Electrons at fillings 1/6, 1/3 and 3/7 of a Landau level that is 90% n = 1 and 10% n = 0, above a metal gate

Spin-polarized electrons on the infinite plane are confined to a Landau level that is 90% n = 1 and 10% n = 0, with ν particles per flux quantum. Lengths are in magnetic lengths ℓ, and energies in e²/ℓ. A metal plane at distance 1.5 gives each charge an opposite image. The pair potential is v(r) = 1/r − 1/√(r² + 9), with transform v̂(k) = 2π(1 − exp(−3k))/k. The level's form factor is F = 1 − (9/20)x, with x = k². We bound ε, the least interaction energy per particle less the uniform mean field, in this projected model.

Bounds are rounded outwards: lower ones and their terms down, and upper ones (the trial states' energies) up. Gaps and percentages come from the printed numbers.

The guiding centres Rⱼ have a structure factor s = ⟨|Σⱼ exp(ik·Rⱼ)|²⟩/N ≥ 0, averaged over angles and without the mean density's peak. Write x = k² and [f] = ∫s f exp(−x/2) dx. A particle has on average aₘ = 2ν − 2(−1)ᵐ + [Lₘ] ≥ 0 partners of relative angular momentum m, with Laguerre's Lₘ(x). The statistics make aₘ = 0 for even m. With U = (1 − (9/20)x)² v̂/(4π), ε = ε₀ + [U]/2, where ε₀ = −½∫U exp(−x/2) dx = −0.30834, rounded down. Since s ≥ 0, any W ≤ U has [W] ≤ [U]. A certificate is a W whose moment the constraints bound from below. Interval arithmetic proves each inequality for all x > 0.

Those are the pair constraints. For three-fermion operators O, ⟨O†O + OO†⟩ ≥ 0 gives matrix conditions on the same unknowns. T2 is for a pair with odd m and a hole with angular momentum j about it, up to some m + j. Its diagonal is aₘ/4 + [ψ] ≥ 1, where ψ = 2(i!/(i + l)!) xˡ Lᵢ⁽ˡ⁾(x)² exp(−x/2), i = min(m, j) and l = |m − j|. T1 is for three particles, up to some total angular momentum, and starts with 3a₁ + a₃ ≥ 16 − 16/(3ν).

ν = 1/6.
W = 0.183L₀ + 0.073L₁ + 0.104L₂ + 0.022L₃ = 0.382 − 0.347x + 0.17x²/2 − 0.022x³/6 ≤ U

x | 0.5 | 1 | 1.6 | 4 | 7.4 | 10 | 15
U | 0.3738 | 0.1437 | 0.0303 | 0.1596 | 0.9976 | 1.937 | 4.268
W | 0.2293 | 0.1163 | 0.0294 | 0.1193 | 0.9830 | 1.745 | 1.927

So [W] = 0.384 − 0.764ν + 0.073a₁ + 0.022a₃, and ε ≥ −0.30834 + 0.12833 = −0.18001.

ν = 1/3. Use T2 for m = 1 and j = 2, with ψ = x(2 − x)² exp(−x/2). The optimum with pair constraints alone violates it, with a₁/4 + [ψ] = 0.767.
W = 0.1041L₀ + 0.028225L₁ + 0.0721L₂ + 0.0057L₃ + 0.0241ψ = 0.210125 − 0.189525x + 0.0892x²/2 − 0.0057x³/6 + 0.0241ψ ≤ U

x | 0.5 | 1 | 2.4 | 4 | 5.7 | 12.4
U | 0.3738 | 0.1437 | 0.0020 | 0.1596 | 0.5125 | 2.978
W | 0.1475 | 0.0789 | 0.0018 | 0.1570 | 0.5117 | 2.972

So [W] = 0.30865 − 0.42025ν + 0.0222a₁ + 0.0057a₃ + 0.0241(a₁/4 + [ψ] − 1), and ε ≥ −0.30834 + 0.08428 = −0.22406.

ν = 3/7. Use T2 for m = 1 and j = 2, with ψ = x(2 − x)² exp(−x/2). The optimum with pair constraints alone violates it, with a₁/4 + [ψ] = 0.719.
W = 0.113L₀ + 0.03075L₁ + 0.078L₂ + 0.009L₃ + 0.015ψ = 0.23075 − 0.21375x + 0.105x²/2 − 0.009x³/6 + 0.015ψ ≤ U

x | 0.5 | 1 | 2.3 | 4 | 7.5 | 10 | 15
U | 0.3738 | 0.1437 | 0.0004 | 0.1596 | 1.030 | 1.937 | 4.268
W | 0.1500 | 0.0771 | −0.0004 | 0.1522 | 1.028 | 1.908 | 3.796

So [W] ≥ 0.15171 + 0.015(a₁/4 + [ψ] − 1) + 0.009(3a₁ + a₃ − 32/9), and ε ≥ −0.30834 + 0.07585 = −0.23249.

Upper bounds come from Hartree–Fock states. Uniform occupation gives νε₀, and each density wave adds its direct energy less its exchange. One crystal that converged poorly is left out.

State | ν = 1/6 | ν = 1/3 | ν = 3/7
uniform occupation | −0.0513 | −0.1027 | −0.1321
stripes | −0.1248 (period 5.3) | −0.1793 (period 4.7) | −0.2004 (period 4.6)
triangular Wigner crystal | −0.1490 | −0.1922 | −0.2039
triangular crystal of 2-particle bubbles | −0.0793 | −0.1768 | −0.2033
triangular crystal of 3-particle bubbles | – | – | −0.1862

Optimized lower bounds follow, first from the pair constraints up to a given m, and last with one group of them left out.

Constraints | ν = 1/6 | ν = 1/3 | ν = 3/7 | Time
s ≥ 0 alone | −0.3084 | −0.3084 | −0.3084 | –
m ≤ 1 | −0.3084 | −0.3084 | −0.3084 | 0.04 s
m ≤ 3 | −0.1778 | −0.2274 | −0.2418 | 0.05 s
m ≤ 5 | −0.1620 | −0.2274 | −0.2396 | 0.05 s
m ≤ 7 | −0.1583 | −0.2274 | −0.2396 | 0.08 s
m ≤ 11 | −0.1576 | −0.2258 | −0.2380 | 0.07 s
m ≤ 15 | −0.1576 | −0.2251 | −0.2377 | 0.1 s
m ≤ 19 | −0.1575 | −0.2251 | −0.2376 | 0.1 s
pairs and T1 to 15 | −0.1575 | −0.2251 | −0.2289 | 0.2 s
pairs and T2 to 4 | −0.1575 | −0.2218 | −0.2352 | 0.1 s
pairs and T2 to 10 | −0.1574 | −0.2123 | −0.2262 | 0.3 s
pairs and T1 to 15 and T2 to 16 | −0.1571 | −0.2104 | −0.2244 | 1.6 s
m ≤ 19 without the statistics' zeros | −0.1575 | −0.2268 | −0.2413 | –
m ≤ 19 without aₘ ≥ 0 | −0.2052 | −0.2259 | −0.2376 | –

With gaps relative to the best trial state's gain over uniform occupation:
At ν = 1/6, −0.1571 ≤ ε ≤ −0.1490 (8.3%); T1 and T2 close 4.7% of the gap that pairs leave.
At ν = 1/3, −0.2104 ≤ ε ≤ −0.1922 (20%); T1 and T2 close 45% of the gap that pairs leave.
At ν = 3/7, −0.2244 ≤ ε ≤ −0.2039 (29%); T1 and T2 close 39% of the gap that pairs leave.

The first amplitudes at the relaxations' optima are uncertified, and 0 means under 0.0005.

m | 1 | 3 | 5 | 7
pseudopotential Vₘ | 0.204 | 0.107 | 0.0513 | 0.0314
ν = 1/6: aₘ with pair constraints | 0 | 0 | 0 | 0
with T1 and T2 | 0 | 0 | 0 | 0
in the best trial state | 0.002 | 0.05 | 0.29 | 0.81
ν = 1/3: aₘ with pair constraints | 0.12 | 0 | 5.10 | 1.19
with T1 and T2 | 0.04 | 1.33 | 2.50 | 1.40
in the best trial state | 0.28 | 1.40 | 2.08 | 1.52
ν = 3/7: aₘ with pair constraints | 0.80 | 0.19 | 5.15 | 1.66
with T1 and T2 | 0.63 | 1.67 | 2.67 | 1.70
in the best trial state | 0.74 | 2.21 | 2.08 | 1.27